Magnetization steps of spins 1/2 and 3/2 on a ring of 10 with a dangling site on each vertex

Sites 1…10 have spin s = 1/2; sites 11…20 have spin s = 3/2. H = Σ J Sᵢ·Sⱼ over 20 bonds:
J = 4 on 1–11, 2–12, 3–13, 4–14, 5–15, 6–16, 7–17, 8–18, 9–19, 10–20
J = 1 on 1–2, 1–10, 2–3, 3–4, 4–5, 5–6, 6–7, 7–8, 8–9, 9–10
Bound the lowest energy E(S) of each total spin. With M the total Sᶻ, which M are provably the ground state's in H − hM?

Bounds on E(S) are rounded outwards (lower ones down, upper ones up), and the largest ε is rounded up. Gaps, steps and percentages come from the printed numbers.

The polarized state has E(20) = 10×0.25 + 10×3 = 32.5. A magnon Σ uᵢS⁻ᵢ lowers this by ε if εuᵢ = Σⱼ J sⱼ(uᵢ − uⱼ). Here Σⱼ J sⱼ is 7 on {1…10} and 2 on {11…20}, which leads to ε(ε − 8)(ε² − 10ε + 4)(ε⁴ − (35/2)ε³ + (317/4)ε² − 25ε + 1)²(ε⁴ − (37/2)ε³ + (361/4)ε² − 45ε + 5)² = 0. The largest ε is the top root of ε² − 10ε + 4, just under 9.5826. With each spin split into 2s spins 1/2, magnons are bosons whose hard cores and SᶻSᶻ repulsion (J > 0) only raise the energy, so E(20 − k) ≥ 32.5 − 9.5826k, and ε is the saturation field.

For S = 11, split H − 7M into solvable pieces and their symmetry images, whose minima add up to a lower bound. S(A) sums the spins on the sites A, and a ⊗ b → c gives the sizes of two spins and of their sum. M′ is a piece's own M:
  3.5 S₁·S₁₁ − 7M′ is least at 1/2 ⊗ 3/2 → 1: 3.5×(−1.25) − 7×1 = −11.375; likewise S₂·S₁₂, S₃·S₁₃, S₄·S₁₄, S₅·S₁₅, S₆·S₁₆, S₇·S₁₇, S₈·S₁₈, S₉·S₁₉ and S₁₀·S₂₀
  0.5 S₁·S(2,10,11) is least at 1/2 ⊗ 5/2 → 2: 0.5×(−1.75) = −0.875 [10 images]
Bonds in several pieces get their full J: 2×0.5 = 1 on 1–2; 3.5 + 0.5 = 4 on 1–11 (and bonds equivalent by symmetry). The pieces' fields total 7 on every site. The sum is −10×11.375 − 10×0.875 = −122.5, so at M = S, E(S) ≥ −122.5 + 7S.

A moment bound minimizes ⟨H⟩ requiring only ⟨O†O⟩ ≥ 0 for spin polynomials O of a given degree (at degree 3, scalars and vectors on connected sites), and that S² acts as S(S+1) in the moments used. From degree 2 it also uses two facts about a sector's lowest state: ⟨[H, Sᵢ·Sⱼ×Sₖ]⟩ = 0, and ⟨[O, [H, O]]⟩ ≥ 0 for O = Σ c Sᵢ·Sⱼ. At S = 11 the sizes are 16 (<0.1 s), 913 (5 s) and 1206 (6 s) moments. Certified bounds on E(S), with the pieces retuned for each S:
S | multiplets | magnons ≥ | pieces ≥ | degree 1 ≥ | degree 2 ≥ | degree 3 ≥ | trial ≤
19 | 19 | 22.917 | 22.500 | −20.783 | 22.515 | 22.844 | 22.918
18 | 180 | 13.334 | 12.500 | −28.887 | 12.634 | 13.247 | 13.433
17 | 1140 | 3.752 | 2.500 | −36.296 | 2.986 | 3.885 | 4.168
16 | 5450 | −5.831 | −7.000 | −42.988 | −6.204 | −5.129 | −4.739
15 | 21,014 | −15.413 | −15.000 | −48.939 | −14.849 | −13.677 | −13.166
14 | 68,076 | −24.996 | −23.000 | −54.118 | −22.841 | −21.633 | −21.062
13 | 190,380 | −34.579 | −31.000 | −58.498 | −30.258 | −29.045 | −28.528
12 | 468,345 | −44.161 | −38.500 | −62.071 | −37.159 | −36.096 | −35.691
11 | 1,027,235 | −53.744 | −45.500 | −64.886 | −43.644 | −42.906 | −42.666
10 | 2,028,368 | −63.326 | −52.500 | −67.072 | −49.572 | −49.556 | −49.554
9 | 3,630,672 | −72.909 | −52.500 | −68.787 | −49.859 | −49.841 | −49.811
8 | 5,918,040 | −82.492 | −52.500 | −70.158 | −50.109 | −50.091 | −50.053
7 | 8,806,120 | −92.074 | −52.500 | −71.267 | −50.328 | −50.310 | −50.271
6 | 1.2×10⁷ | −101.657 | −52.500 | −72.169 | −50.517 | −50.500 | −50.461
5 | 1.5×10⁷ | −111.239 | −52.500 | −72.900 | −50.678 | −50.662 | −50.624
4 | 1.7×10⁷ | −120.822 | −52.500 | −73.482 | −50.811 | −50.797 | −50.763
3 | 1.7×10⁷ | −130.405 | −52.500 | −73.932 | −50.916 | −50.904 | −50.875
2 | 1.4×10⁷ | −139.987 | −52.500 | −74.260 | −50.994 | −50.984 | −50.961
1 | 9,618,200 | −149.570 | −52.500 | −74.476 | −51.044 | −51.036 | −51.019
0 | 3,407,964 | −159.152 | −52.500 | −74.583 | −51.067 | −51.060 | −51.049

Relative to the spectrum's width, about 32.5 + 51.049 = 83.549, the worst gaps to the trial energies are 129% for magnons (at S = 0), 3.5% for pieces (at S = 10), 52% for degree 1 (at S = 19), 2.1% for degree 2 (at S = 14) and 0.68% for degree 3 (at S = 14).

M = S is lowest wherever its trial energy − hS is below the lower bound − hS′ of every other spin S′. That proves these steps below saturation:
  M = 0 between h = 0 and −51.036 + 51.049 = 0.013
  M = 10 between h = −49.554 + 49.841 = 0.287 and −42.906 + 49.554 = 6.648
The widest of these, at 1/2 of the full M, spans 66% of the saturation field. The table leaves M = 1, 2, 3, 4, 5, 6, 7, 8, 9, 11, 12, 13, 14, 15, 16, 17, 18 and 19 undecided. The graph is bipartite, so Lieb–Mattis gives S = 0 at h = 0 without any numerics.